A static Holstein distortion of the extended Hubbard model on the chain at n = 1

Spin-½ electrons move on an infinite one-dimensional lattice with sites A and B in each cell. Each cell's bonds, with the far end's cell offset in brackets, are A–B, B–A(1). Each site has two bonds.

  H = Σ_bonds [−t T_ij + V q_i q_j] + Σ_sites (U/2) q_i²,

with T_ij = Σ_σ (c†_iσ c_jσ + h.c.) and q_i = n_i − 1. Here t = 1, V = 1 and U = 10. There is n = 1 electron per site, and e is the ground-state energy per site. A static distortion adds u n_i to H on A, and subtracts it on B, at an elastic cost Ku² per site, with |u| ≤ 4. For which K does the minimum of Φ = e(u) + Ku² provably lie at u ≠ 0, and where?

Bounds on e, Φ and |u| are rounded outwards (lower ones down, upper ones up), and the limits on K down. Gaps come from the printed numbers.

Lower bounds come from Anderson's argument. In a symmetry-averaged state equivalent terms have equal means, so one cell of H − μ Σ q_i has the same mean as any cluster operator h with the same total coefficient for each type of term. That mean is at least the lowest level of h over all particle numbers. All sites are equivalent. At u ≠ 0 only the symmetries that keep the distortion count, so some types split. The coefficients are optimized on the sites A0 B0 A1 B1, and then on A0 B0 A1 B1 A2 B2 A3, there with T_ij and S_i·S_j allowed on further pairs (S_i the spin at i), in 2 s a point. Sites are named by position, so B1 is site B of cell 1. Upper bounds are from matrix-product states of bond dimension up to 56. The gap between the two is given relative to the energy 0.2933 that the undistorted trial state gains over uncorrelated sites, filled at random so as to minimize just the on-site terms. These have energy 0.

At u = 0, with sites numbered from 1 as listed, the coefficients on four sites round to
  h = −(T_12 + T_34)/2 − T_23 + 0.33(q_1² + q_4²)/2 + 9.67(q_2² + q_3²)/2 + (q_1 q_2 + q_3 q_4)/2 + q_2 q_3.
With 0, 1, 2, … electrons the lowest levels are about 12.00, 4.63, −0.22, −0.46, −0.668, −0.46, −0.22, 4.63, 12.00. The proved minimum gives e ≥ −0.6681/2 ≥ −0.3341.

At u = 2, the coefficients on four sites, at μ = 0.03, round to
  h = −0.51 T_12 − T_23 − 0.49 T_34 + 0.22 q_1² + 4.78 q_3² + 4.76 q_2² + 0.24 q_4² + 0.41 q_1 q_2 + 0.95 q_2 q_3 + 0.64 q_3 q_4 + 0.05 q_1 + 1.92 q_3 − 1.99 q_2 − 0.04 q_4.
The levels are about 12.06, 3.66, −0.20, −0.56, −0.814, −0.56, −0.21, 3.39, 11.94. The proved minimum gives e ≥ −0.8144/2 = −0.4072.

The table's other lower bounds, including all those on 7 sites, come from separate certificates that are not shown. Unless stated otherwise, what follows uses the better lower bound in each row.
u | lower bound, 4 sites | lower bound, 7 sites | upper bound | gap
0 | −0.3341 | −0.2994 | −0.2933 | 2.1%
0.25 | −0.3350 | −0.3002 | – | –
0.5 | −0.3379 | −0.3026 | −0.2963 | 2.1%
1 | −0.3500 | −0.3122 | −0.3056 | 2.3%
1.5 | −0.3720 | −0.3296 | −0.3224 | 2.5%
2 | −0.4072 | −0.3571 | −0.3488 | 2.8%
2.5 | −0.4620 | −0.3994 | −0.3889 | 3.6%
3 | −0.5476 | −0.4665 | −0.4506 | 5.4%
4 | −0.8900 | −0.8032 | – | –

The lattice distorts if some trial state has Φ below the lower bound at u = 0:
  u = 0.5: −0.2963 is too high
  u = 1: (−0.2994 + 0.3056)/1² proves it for K < 0.006
  u = 1.5: (−0.2994 + 0.3224)/1.5² proves it for K < 0.010
  u = 2: (−0.2994 + 0.3488)/2² proves it for K < 0.012
  u = 2.5: (−0.2994 + 0.3889)/2.5² proves it for K < 0.014
  u = 3: (−0.2994 + 0.4506)/3² proves it for K < 0.016
So u ≠ 0 for every K < 0.016. The bound from four sites would reach K < 0.012. If the trial energy at u = 0 were exact, the limit would be 0.017.

A symmetry reverses u, and e is concave in u since H is linear in it. So between grid points e lies above the chords of the lower bounds. At K = 0.013 the best trial state has Φ ≤ −0.4506 + 0.013 × 3² ≤ −0.3336.
range of u | slope of the chord | Φ is at least | verdict
0 to 0.25 | −0.0032 | −0.2996 | excluded
0.25 to 0.5 | −0.0096 | −0.2996 | excluded
0.5 to 1 | −0.0192 | −0.3001 | excluded
1 to 1.5 | −0.0348 | −0.3007 | excluded
1.5 to 2 | −0.055 | −0.3051 | excluded
2 to 2.5 | −0.0846 | −0.3182 | excluded
2.5 to 3 | −0.1342 | −0.3495 | possible
3 to 4 | −0.3367 | −0.5952 | possible
Solving for the crossings, and rounding outwards, leaves 2.73 ≤ |u| ≤ 4.

At K = 0.0092, u = 3 gives Φ ≤ −0.3678, which leaves 2.8 ≤ |u| ≤ 4. At K = 0.03, u = 0 gives Φ ≤ −0.2933, which leaves |u| ≤ 0.63 or 3.71 ≤ |u| ≤ 4. At K = 0.08, u = 0 gives Φ ≤ −0.2933, which leaves |u| ≤ 0.31.